Bottom of the lowest band, from local energies, in a body-centred orthorhombic lattice with space group Ima2

A particle in the infinite continuum has H = −∇² + V, where

V = 3 C₁ + 2 C₂ − 3 C₃
C₁ = cos y cos z
C₂ = sin 2z
C₃ = sin x sin y

The coordinates are the phases bᵢ·r of the conventional cell's reciprocal basis, so ∇² = ∂x² + 1.5∂y² + 0.5∂z², with energies in units of ħ²b₁²/2m. Reciprocal vectors G = (h, j, l) have integer entries with h + j + l even, and |G|² = h² + 1.5j² + 0.5l². Bound the least energy E₀, which is measured from V's mean.

Bounds are rounded outwards (lower ones down, upper ones up). Percentages come from the printed numbers.

Term by term V ≥ −(3×1 + 2×1 + 3×1) = −8, and subdividing the cell proves V ≥ v = −5.77. To improve on E₀ ≥ −5.77, write H = (∇ + ∇S)†·(∇ + ∇S) + ε, with S real and periodic. Here ε = V + ∇²S − |∇S|² is the local energy of exp(−S). The first term is nonnegative and annihilates exp(−S), so min ε ≤ E₀ ≤ max ε (Barta).

Build S from C₁, C₂ and C₃. Each symmetrized wave C below has −∇²C = tC, so its coefficient in ∇Cᵢ·∇Cⱼ is that in CᵢCⱼ times (tᵢ + tⱼ − t)/2.

wave | t | size at most
C₁ | 2 | 1
C₂ | 2 | 1
C₃ | 2.5 | 1
C₄ = cos y sin z | 2 | 1
C₅ = cos 2z | 2 | 1
C₆ = cos 2x | 4 | 1
C₇ = sin x sin y sin 2z | 4.5 | 1
C₈ = cos 2y | 6 | 1
C₉ = cos y sin 3z | 6 | 1
C₁₀ = sin x sin 2y cos z | 7.5 | 1
C₁₁ = cos 2y cos 2z | 8 | 1
C₁₂ = cos 4z | 8 | 1
C₁₃ = cos 2x cos 2y | 10 | 1

C₁² = 1/4 + (1/4) C₅ + (1/4) C₈ + (1/4) C₁₁, so |∇C₁|² = 1/2 + (1/4) C₅ − (1/4) C₈ − (1/2) C₁₁
C₁C₂ = (1/2) C₄ + (1/2) C₉, so ∇C₁·∇C₂ = (1/2) C₄ − (1/2) C₉
C₁C₃ = (1/2) C₁₀, so ∇C₁·∇C₃ = −(3/4) C₁₀
C₂² = 1/2 − (1/2) C₁₂, so |∇C₂|² = 1 + C₁₂
C₂C₃ = C₇, so ∇C₂·∇C₃ = 0
C₃² = 1/4 − (1/4) C₆ − (1/4) C₈ + (1/4) C₁₃, so |∇C₃|² = 5/8 − (1/8) C₆ + (1/8) C₈ − (5/8) C₁₃

For S = s₁C₁ + s₂C₂ + s₃C₃, ε has mean −0.5 s₁² − s₂² − 0.625 s₃², and its terms include C₁ times 3 − 2 s₁, C₂ times 2 − 2 s₂ and C₃ times −3 − 2.5 s₃.

The coefficients 1.5, 1 and −1.2 would make ∇²S cancel V. Tuned for a term-by-term estimate, S = 0.5 C₂ − 0.83 C₃ gives
ε = −0.6805625 + 3 C₁ + C₂ − 0.925 C₃ + 0.0861125 C₆ − 0.0861125 C₈ − 0.25 C₁₂ + 0.4305625 C₁₃.
The waves add up to at most 5.778 in size, so E₀ ≥ −6.46, which is no better than v.

Tuned for the true minimum, S = 0.68 C₁ + 0.51 C₂ − 0.62 C₃ gives
ε = −0.73155 + 1.64 C₁ + 0.98 C₂ − 1.45 C₃ − 0.3468 C₄ − 0.1156 C₅ + 0.04805 C₆ + 0.06755 C₈ + 0.3468 C₉ − 0.6324 C₁₀ + 0.2312 C₁₁ − 0.2601 C₁₂ + 0.24025 C₁₃.
Subdivision proves −3.03 ≤ ε ≤ 2.9 everywhere.

Since min ε is concave in S, it can be maximized numerically, and then proved by subdivision. The listed waves join S in order of their terms' sizes in the last ε above. The shortfall is measured from the upper end of −2.228 ≤ E₀ ≤ −2.227, which Ritz's method and a Schur complement give in 620 fully symmetric functions (the ground state is positive, so it has that symmetry).

waves in S | rounded coefficients of C₁, C₂, C₃ | E₀ ≥ | relative shortfall | time
C₁, C₂ and C₃ | 0.68, 0.51, −0.62 | −3.03 | 36% | 0.1 s
+ C₄, C₁₀ | 0.80, 0.49, −0.79 | −2.83 | 27% | 0.1 s
+ C₉, C₁₂, C₁₃ | 0.87, 0.66, −0.82 | −2.66 | 19% | 0.7 s
+ C₅, C₆, C₇, C₈, C₁₁ | 0.91, 0.66, −0.82 | −2.45 | 10% | 2.3 s
+ 13 more from the previous row's ε | 0.99, 0.72, −0.88 | −2.35 | 5.5% | 1.1 s

Second-order perturbation theory gives −3²×(1/4)/2 − 2²×(1/2)/2 − 3²×(1/4)/2.5 ≈ −3.025, which is provably too low, by about 36% of |E₀|.

Scale V by λ, and compare the first row's bound and relative shortfall with those of the Schur complement on the 6 functions of least t, which lowers λV among the rest to a floor proved afresh for each λ. Barta's bounds use the unrounded coefficients.

λ | E₀ at most | floor of λV | rounded coefficients in S | Barta | Schur
0.25 | −0.1844 | −1.45 | 0.28, 0.21, −0.24 | −0.390 (111%) | −0.1865 (1.1%)
1 | −2.227 | −5.77 | 0.68, 0.51, −0.62 | −3.03 (36%) | −3.12 (40%)
4 | −15.0 | −23.1 | 1.4, 1.2, −1.4 | −16.8 (12%) | −23.6 (57%)
16 | −75.5 | −92.2 | 3.1, 2.4, −3.1 | −78.8 (4.4%) | −107.4 (42%)

Barta's bound is the higher only at λ = 1, 4 and 16.